Delsarte–Yudin bounds for 16 axes on ℝP⁵ with the double-Gaussian potential exp(−2.5r²) − 0.5 exp(−7.5r²)

N = 16 undirected axes in ℝ⁶ act as classical particles. Two at an angle θ have the distance r = sin θ. The energy E sums exp(−2.5r²) − 0.5 exp(−7.5r²) over all 120 pairs, and E₀ is its minimum. Particles may coincide.

Bounds, including those on the energy's second difference in N, are rounded outwards (lower ones down, upper ones up). Gaps and the slack on the trial come from the printed bounds.

Write exp(−2.5r²) − 0.5 exp(−7.5r²) as f(t), with t = cos²θ. The zonal polynomials of ℝP⁵ are P₁ = (6t − 1)/5, P₂ = (80t² − 48t + 3)/35, P₃ = (112t³ − 120t² + 30t − 1)/21, P₄ = (2304t⁴ − 3584t³ + 1680t² − 240t + 5)/165, P₅ = (5632t⁵ − 11520t⁴ + 8064t³ − 2240t² + 210t − 3)/143, … By the addition theorem, each structure factor S_k = 1 + (1/8) Σ_pairs P_k(t) is a sum of squares. For h = Σ c_k P_k,
E = 128 c₀ − 8 h(1) + Σ_pairs (f − h) + 8 Σ_(k≥1) c_k S_k,
so E₀ ≥ 128 c₀ − 8 h(1) if h ≤ f and c₁, c₂, … ≥ 0. Numerically f = 0.138 + 0.356 P₁ + 0.183 P₂ − 0.0211 P₃ − 0.0722 P₄ − 0.0495 P₅ − 0.0226 P₆ + … The negative P₃ term rules out h = f.

Linear programs find h, and interval arithmetic proves h ≤ f. The dual optimum (uncertified) gives a particle w partners at each contact point t, and its first negative S_k shows the least degree worth trying next.
degree | t (w) with w ≥ 0.01 | f(t) | lower bound | next S_k ≤ −0.002 (k ≤ 14) | seconds
1 | 0.111 (15) | 0.108 | 12.9278047 | – | 0.02

The best of 300 descents has, numerically, the same distances around every particle. Its pairs lie at t = 1/9 (×120), where f = 0.1077. Its S_k start 0, 0.42, 1.7, 0.50, 1.2, 1.0. Its verified energy gives 12.9278047 ≤ E₀ ≤ 12.9278048. Random positions average 16.535, so the correlation energy (the amount that the upper bound saves) is 3.607. Relative to the correlation energy, the gap is under 0.0001% at degree 1.

A short certificate is exactly
h = 0.12251 + 0.2218 P₁,
with h ≤ f proved on 9 subintervals. It has h(1) = 0.34431 against f(1) = 0.5, so E₀ ≥ 12.92680. Its slack on the trial is 0.00100. From unrounded values, the S_k supply under 0.1% of that. The table shares out the rest, assigning the trial's pairs to the nearest local minimum of f − h.
t | P₁ | f | h | pairs | share of slack
0.111 | −0.067 | 0.10770 | 0.10769 | 120 | over 99.9%
1 | 1 | 0.50000 | 0.34431 | 0 | 0%

The same h gives E₀ ≥ 0.061255N² − 0.172155N for every N.
N | lower | upper
14 | 9.5958 | 9.6534
15 | 11.2000 | 11.2367
16 | 12.92680 | 12.9278048
17 | 14.7760 | 14.8210
18 | 16.7478 | 16.8261
With the best bounds for 16, this puts E₀(17) − 2E₀(16) + E₀(15) between 0.120 and 0.203.